Which cubic operators a lower bound can do without: ethylene beside thioformaldehyde, 2.70 Å apart (singlet), in the valence orbitals of 6-31G

Ethylene beside thioformaldehyde, stacked in parallel 2.70 Å apart (atoms 1 to 6 are the first one's). Its nuclei are fixed at these points, in Å:
C1 0.658 −1.62 0
C2 −0.658 −1.62 0
H3 1.229 −1.62 0.914
H4 1.229 −1.62 −0.914
H5 −1.229 −1.62 −0.914
H6 −1.229 −1.62 0.914
C7 1.023 1.08 0
S −0.582 1.08 0
H9 1.59 1.08 −0.922
H10 1.59 1.08 0.922
We keep 24 electrons in 22 localized RHF/6-31G valence orbitals, freeze 16 core electrons and leave out everything beyond the span of the intrinsic atomic orbitals (built on a minimal ANO-RCC basis). Filled in Hartree–Fock: 1 = σ(C1–C2), 2 = π(C1–C2), 3 = σ(C1–H3), 4 = σ(C1–H4), 5 = σ(C2–H5), 6 = σ(C2–H6), 7 = σ(C7–S), 8 = π(C7–S), 9 = σ(C7–H9), 10 = σ(C7–H10), 11 = s(S), 12 = pz(S). Empty: 13 = σ*(C1–C2), 14 = πy*(C1–C2), 15 = σ*(C1–H3), 16 = σ*(C1–H4), 17 = σ*(C2–H5), 18 = σ*(C2–H6), 19 = σ*(C7–S), 20 = πy*(C7–S), 21 = σ*(C7–H9), 22 = σ*(C7–H10).

H is the Hamiltonian in these orbitals, defined by its integrals rounded to doubles, and E₀ is its lowest singlet energy, in this finite basis and not the continuum. Energies are in millihartree, measured from the Hartree–Fock energy, rounded to −514.41704 hartree. Hartree–Fock means the solution that our iterations reach, which need not be the lowest. Bounds are proved, rounding errors included, and other numbers are only computed. The bounds are rounded outwards, and the windows between them come from the printed numbers. A solve can stop short of its optimum, usually by under 0.1 millihartree, so two solves of the same program can differ slightly.

A lower bound L comes from a semidefinite program that writes H − L as a sum of squares, plus terms that vanish at this electron number and spin. The P, Q and G conditions supply the squares O†O in which O is a sum of terms a_p a_q (P), of terms a†_p a†_q (Q), or of terms a†_p a_q and a constant (G). The T2′ condition supplies (C + u)†(C + u) + (C + v)(C + v)†, whose three-body parts cancel. Here C is a sum of cubic terms a†_p a_q a_r, and u and v are sums of single annihilators. We use the doublet part of T2′, in which C has spin ½ and is a sum of terms E_pq a_r, where E_pq = a†_p↑ a_q↑ + a†_p↓ a_q↓. The dual program minimizes the energy over one- and two-electron density matrices that give the vanishing terms a zero mean and no allowed square a negative one. No real state need have these relaxed density matrices. A square's mean is a quadratic form in its coefficients, so each condition says that this form's matrix has no negative eigenvalue. To write it, we normal-order the terms with respect to Hartree–Fock, and count distinct products of spin-orbital operators as orthonormal.

An upper bound comes from a trial state, for which we try two or more choices of orbitals and starting point, suggested by a rough solve with T2′, and keep the most promising. Apart from the bound, we compute the state's second-order perturbation correction, from a random sample of its terms if there are too many to sum.

A selected-CI trial state of about 500,000 determinants in localized orbitals gives E₀ ≤ −258.8, and second-order perturbation theory would lower its energy by 0.43. P, Q and G give E₀ ≥ −332.2, so the window between the bounds is 73.4 wide.

The whole T2′ matrix has rows for 22³ = 10648 index triples pqr. It gives E₀ ≥ −261.1, a window of 2.3. We now shrink it. Each round tries removing each of several sets of triples, solves again, and keeps the removal that loses least per triple. We stop after 11 rounds, or sooner if we have lost 40% of the whole matrix's gain or have fewer than four candidates.

We sort the orbitals into classes: b = 3–6, 9, 10 (filled bonds to H); B = 15–18, 21, 22 (empty antibonds to H); f = 1, 2, 7, 8, 11, 12 (other filled); e = 13, 14, 19, 20 (other empty). A pattern such as e†be stands for the terms a†_p a_q a_r with p in e, one of q and r in b and the other in e, and ∗ is any orbital.

Two measures of a set come from the present certificate, before any new solve. Its weight is its share of the squared coefficients of all the cubic terms. Its deletion cost is the mean that the squares would have at the relaxed density matrices, where they now vanish, if we just deleted those terms.

We consider the patterns with at most one ∗. A round's candidates are those that hold between 5% and 60% of the remaining triples, counting as one any that would remove the same triples. We measure them all, or a random 50 if there are more. If there are more than eight, we try the five with the lowest ratio of deletion cost to (triples removed)^1.5, and three others at random.

Round 1, with 10648 triples. We try 8 of the 25 candidates.
set | triples | weight | deletion cost
b†f∗ | 1368 | 8.5% | 5.4
b†e∗ | 960 | 9.3% | 13.6
B†e∗ | 960 | 9.2% | 6.3
f†b∗ | 1368 | 5.3% | 5.2
e†B∗ | 912 | 3.0% | 3.6
∗†bb | 792 | 5.9% | 44.2
∗†bB | 1584 | 18% | 10.1
∗†Bf | 1584 | 10% | 7.9
Losses (here and below, from the unrounded bounds), smallest first: e†B∗ 0.48, B†e∗ 0.72, f†b∗ 0.80, b†f∗ 0.93, ∗†Bf 1.2, b†e∗ 2.4, ∗†bB 3.1, ∗†bb 3.7.
We remove e†B∗, which leaves E₀ ≥ −261.5, a window of 2.7.

Round 2, with 9736 triples. We try 8 of the 23 candidates.
set | triples | weight | deletion cost
b†B∗ | 1368 | 8.6% | 34.8
b†f∗ | 1368 | 10% | 7.5
f†b∗ | 1368 | 6.0% | 6.3
f†B∗ | 1368 | 1.5% | 8.6
∗†bb | 792 | 5.9% | 42.1
∗†bB | 1296 | 16% | 10.4
∗†Bf | 1296 | 10% | 7.2
∗†fe | 1056 | 15% | 17.4
Losses, smallest first: f†b∗ 0.93, b†f∗ 1.3, ∗†Bf 1.3, ∗†bB 3.2, f†B∗ 3.8, b†B∗ 4.2, ∗†bb 4.3, ∗†fe 4.6.
We remove f†b∗, which leaves E₀ ≥ −262.5, a window of 3.7.

Round 3, with 8368 triples. We try 8 of the 30 candidates.
set | triples | weight | deletion cost
b†Bf | 432 | 1.0% | 0.81
b†f∗ | 1368 | 10% | 6.1
B†f∗ | 1368 | 7.6% | 12.7
f†Bf | 432 | 0.8% | 0.33
f†f∗ | 936 | 18% | 13.9
∗†bB | 864 | 19% | 11.4
∗†Bf | 1296 | 8.6% | 5.4
∗†fe | 1056 | 16% | 16.2
Losses, smallest first: f†Bf 0.34, b†Bf 0.54, ∗†Bf 2.2, b†f∗ 2.5, f†f∗ 3.1, ∗†bB 3.6, B†f∗ 4.1, ∗†fe 5.5.
We remove f†Bf, which leaves E₀ ≥ −262.8, a window of 4.0.

Round 4, with 7936 triples. We try 8 of the 29 candidates.
set | triples | weight | deletion cost
b†Bf | 432 | 1.5% | 1.1
b†f∗ | 1368 | 11% | 6.3
B†f∗ | 1368 | 7.7% | 12.8
B†e∗ | 960 | 14% | 8.8
e†b∗ | 624 | 0.8% | 11.0
e†f∗ | 624 | 5.1% | 54.7
∗†Bf | 864 | 8.3% | 5.4
∗†ff | 792 | 7.9% | 45.4
Losses, smallest first: b†Bf 0.89, ∗†Bf 1.9, B†e∗ 2.5, b†f∗ 3.0, B†f∗ 4.7, ∗†ff 4.7, e†b∗ 6.4, e†f∗ 8.3.
We remove b†Bf, which leaves E₀ ≥ −263.7, a window of 4.9.

Round 5, with 7504 triples. We try 8 of the 27 candidates.
set | triples | weight | deletion cost
b†b∗ | 1368 | 33% | 20.1
b†f∗ | 936 | 10% | 5.8
b†e∗ | 960 | 13% | 14.3
B†B∗ | 1368 | 35% | 22.1
B†f∗ | 1368 | 9.1% | 13.4
B†e∗ | 960 | 12% | 8.0
f†B∗ | 504 | 0.2% | 6.6
∗†be | 768 | 12% | 7.8
Losses, smallest first: b†f∗ 2.1, B†e∗ 2.5, ∗†be 2.6, b†e∗ 3.8, f†B∗ 4.1, B†B∗ 5.4, b†b∗ 5.7, B†f∗ 6.8.
We remove b†f∗, which leaves E₀ ≥ −265.8, a window of 7.0.

Round 6, with 6568 triples. We try 8 of the 26 candidates.
set | triples | weight | deletion cost
b†B∗ | 936 | 11% | 28.3
B†Bf | 432 | 1.5% | 0.48
B†B∗ | 1368 | 34% | 19.5
B†f∗ | 1368 | 2.8% | 8.0
B†e∗ | 960 | 18% | 11.3
∗†bb | 576 | 6.2% | 40.4
∗†bB | 864 | 23% | 13.0
∗†be | 768 | 17% | 11.3
Losses, smallest first: B†Bf 0.89, B†e∗ 3.1, ∗†be 3.5, ∗†bB 4.8, b†B∗ 5.3, B†B∗ 5.8, ∗†bb 6.8, B†f∗ 7.5.
We remove B†Bf, which leaves E₀ ≥ −266.7, a window of 7.9.

Round 7, with 6136 triples. We try 8 of the 25 candidates.
set | triples | weight | deletion cost
b†bB | 432 | 10% | 6.2
b†b∗ | 936 | 30% | 18.3
B†f∗ | 936 | 1.2% | 7.8
B†e∗ | 960 | 18% | 11.7
f†e∗ | 672 | 18% | 60.4
∗†bB | 864 | 21% | 12.8
∗†be | 768 | 16% | 11.1
∗†fe | 768 | 21% | 21.8
Losses, smallest first: b†bB 1.6, B†e∗ 3.3, ∗†be 3.5, b†b∗ 4.7, ∗†bB 5.0, ∗†fe 5.3, B†f∗ 6.6, f†e∗ 8.8.
We remove B†e∗, which leaves E₀ ≥ −270.0, a window of 11.2.

Round 8, with 5176 triples. We try 8 of the 28 candidates.
set | triples | weight | deletion cost
b†bB | 432 | 14% | 4.4
b†be | 288 | 2.2% | 0.37
b†b∗ | 936 | 27% | 7.7
b†e∗ | 672 | 2.5% | 6.5
B†bB | 432 | 20% | 6.6
B†f∗ | 648 | 0.3% | 6.4
∗†bB | 864 | 35% | 11.2
∗†be | 480 | 3.2% | 1.0
Losses, smallest first: b†be 0.65, b†bB 1.6, B†bB 1.6, ∗†be 2.7, b†b∗ 4.5, ∗†bB 4.8, b†e∗ 5.6, B†f∗ 5.7.
We remove b†be, which leaves E₀ ≥ −270.6, a window of 11.8.

Round 9, with 4888 triples. We try 8 of the 27 candidates.
set | triples | weight | deletion cost
b†bB | 432 | 15% | 4.8
b†b∗ | 648 | 27% | 8.0
b†Be | 288 | 0.2% | 3.7
B†B∗ | 648 | 27% | 7.9
B†f∗ | 648 | 0.3% | 6.2
e†e∗ | 448 | 9.9% | 8.7
∗†bB | 864 | 35% | 11.1
∗†ee | 256 | 5.0% | 34.3
Losses, smallest first: b†bB 1.9, b†Be 2.9, B†B∗ 3.4, b†b∗ 3.9, e†e∗ 4.5, ∗†bB 5.0, ∗†ee 5.3, B†f∗ 5.7.
We remove b†bB, which leaves E₀ ≥ −272.5, a window of 13.7.

Round 10, with 4456 triples. We try 8 of the 24 candidates.
set | triples | weight | deletion cost
b†e∗ | 384 | 0.3% | 6.4
B†bf | 432 | 0.2% | 4.9
B†b∗ | 1080 | 38% | 62.7
B†f∗ | 648 | 0.3% | 6.3
f†B∗ | 504 | 0.4% | 7.2
e†f∗ | 624 | 6.7% | 40.0
∗†bf | 720 | 0.7% | 14.8
∗†Be | 576 | 0.5% | 10.0
Losses, smallest first: B†bf 4.7, b†e∗ 5.4, f†B∗ 5.8, B†f∗ 6.1, ∗†Be 7.5, ∗†bf 12.5, e†f∗ 14.6, B†b∗ 16.9.
We remove B†f∗, which leaves E₀ ≥ −278.5, a window of 19.7.

Round 11, with 3808 triples. We try 8 of the 29 candidates.
set | triples | weight | deletion cost
B†bB | 432 | 33% | 15.2
B†BB | 216 | 7.2% | 2.9
f†BB | 216 | 0.1% | 2.6
f†B∗ | 504 | 0.4% | 10.5
e†be | 192 | 1.8% | 1.4
e†b∗ | 624 | 2.2% | 12.1
e†fe | 192 | 6.0% | 7.6
∗†bb | 576 | 15% | 33.7
Losses, smallest first: e†fe 1.7, B†BB 1.9, e†be 2.4, f†BB 2.7, B†bB 3.1, f†B∗ 8.5, ∗†bb 9.4, e†b∗ 10.8.
We remove B†bB, which leaves E₀ ≥ −281.6, a window of 22.8.

Of the 71.1 that the whole matrix gains over P, Q and G, 75% of the triples keep 98%, 58% of the triples keep 92% and 32% of the triples keep 71%.